Quantum free energy of scalar vibrations on the edge-decorated triangular lattice with two types of bond at T = 1/8

The infinite edge-decorated triangular lattice has sites A, B, C and D in each cell (r₁,r₂). With a bare letter meaning cell 0, the bonds of type 1 are the translates of A–B, A–B(−1,0), B–C and B–C(1,−1); those of type 2 are the translates of B–D and B–D(0,−1). Each site has one displacement u, with mass 1. Bonds have energy ½κ(u − u′)², with κ = 3 on type 1 and 1 on type 2. With ħ and Boltzmann's constant 1, bound W, the excess of the quantum over the classical free energy per mode.

Bounds are rounded outwards (lower ones down, upper ones up), and the gaps between them come from the printed numbers.

W is the mean of g = T ln(sinh y/y), y = 4√x, over the eigenvalues x = ω² of D, the matrix of force constants. As a sum of T ln(1 + x/ν²) over Matsubara frequencies ν, g(x) has derivatives of alternating sign. The absolute entries of D map the site weights (3, 7, 3, 1) to (60, 136, 60, 16), at most 20 times as much, so x ≤ 20.

Summing the squares in a row of Dᵏ gives the diagonal of D²ᵏ.
At A and C, D²: 6² + 2×3² = 54; D⁴: 2×60² + 54² + 6×9² + 4×3² = 10638; D⁶: 2×1089² + 684² + 6×234² + 4×66² + 2×30² + 4×27² + 2×3² = 3190392.
At B, D²: 14² + 4×3² + 2×1² = 234; D⁴: 234² + 4×60² + 2×16² + 4×9² + 2×1² = 69994; D⁶: 4028² + 4×1089² + 4×306² + 2×267² + 6×30² + 8×27² + 2×18² + 4×9² + 4×3² + 2×1² = 21497832.
At D, D²: 2² + 2×1² = 6; D⁴: 2×16² + 6² + 8×3² + 2×1² = 622; D⁶: 2×267² + 8×66² + 44² + 4×18² + 4×9² + 2×1² = 180984; D⁸: 2×4592² + 4×1251² + 4×1224² + 2×648² + 622² + 4×324² + 2×304² + 4×54² + 2×32² + 4×30² + 12×27² + 4×9² + 4×3² + 2×1² = 56283486.

For k = 0, 1, …, the moments mₖ = ⟨xᵏ⟩ begin 1, 7, 87, 1360, 22973, 399012, 7014900, 124187280. The means of (20 − x)xᵏ begin 13, 53, 380, 4227, 60448, 965340.

A Gauss, Radau or Lobatto rule replaces the spectrum by a few weighted nodes with the same moments up to order K, fixing none, one or both ends of x's range as nodes. The others are the roots of a polynomial that is orthogonal under the weight which vanishes at those ends. The rule integrates a Hermite interpolant of g, whose remainder has one sign, so rules with a node at 0 give lower bounds and the others upper bounds.
K = 1: Lobatto gives (13/20) g(0) + (7/20) g(20), so W ≥ 0.626.
   Gauss gives g(7), so W ≤ 0.942.
K = 2: Radau gives (38/87) g(0) + (49/87) g(87/7), so W ≥ 0.757.
   Radau gives (169/207) g(53/13) + (38/207) g(20) ≈ 0.5403 + 0.3284, so W ≤ 0.869.
K = 3: Lobatto gives 0.2804 g(0) + 0.57615 g(380/53) + 0.14346 g(20) ≈ 0 + 0.5507 + 0.2566, so W ≥ 0.807.
   Gauss, from the roots of 38x² − 751x + 1951, gives 0.7117 g(3.077) + 0.28826 g(16.686) ≈ 0.3892 + 0.4631, so W ≤ 0.853.
K = 4: Radau, from the roots of 1951x² − 42491x + 149051, gives 0.14325 g(0) + 0.60772 g(4.395) + 0.24903 g(17.385) ≈ 0 + 0.4228 + 0.4100, so W ≥ 0.832.
   Radau, from the roots of 2131x² − 34811x + 79631, gives 0.6614 g(2.751) + 0.2481 g(13.58) + 0.09054 g(20) ≈ 0.335 + 0.352 + 0.162, so W ≤ 0.849.
K = 5: Lobatto, from the roots of 79631x² − 1597484x + 5102711, gives 0.11688 g(0) + 0.61161 g(3.9863) + 0.22120 g(16.075) + 0.050306 g(20) ≈ 0 + 0.3987 + 0.3475 + 0.0900, so W ≥ 0.8362.
   Gauss, from the roots of 21351x³ − 563093x² + 3569680x − 5036029, gives 0.47191 g(1.9862) + 0.29846 g(6.7228) + 0.22963 g(17.664) ≈ 0.1896 + 0.2738 + 0.3817, so W ≤ 0.8451.

Gaps are relative to the last row's midpoint, W ≈ 0.843, and some odd K are skipped.
K | W ≥ | W ≤ | gap/W
6 | 0.8393 | 0.8441 | 0.57%
7 | 0.8415 | 0.8438 | 0.27%
8 | 0.8425 | 0.8436 | 0.13%
10 | 0.84280 | 0.84321 | 0.049%
12 | 0.84301 | 0.84315 | 0.017%
14 | 0.843037 | 0.843091 | 0.0064%
16 | 0.843063 | 0.843084 | 0.0025%
18 | 0.8430676 | 0.8430761 | 0.0010%
20 | 0.8430715 | 0.8430748 | 0.00039%
These rules and 20 exact moments took 0.2 s. The Wigner–Kirkwood series begins 7/3 − 232/15 + 139264/567 − 23524352/4725 ≈ −4746, with growing terms. At K = 8, knowing only x ≤ 40 gives W ≤ 0.8437, and having no ceiling W ≤ 0.8438, which multiply the gap by 1.1 and 1.2.

The derivatives of √x and ln x alternate too, so the K = 20 rules put the zero-point energy per mode at 1.19702 ≤ ⟨ω⟩/2 ≤ 1.19759. For the classical free energy T⟨ln(ω/T)⟩ they give only the upper bound 0.3545, since the lower rule has a node at ω = 0.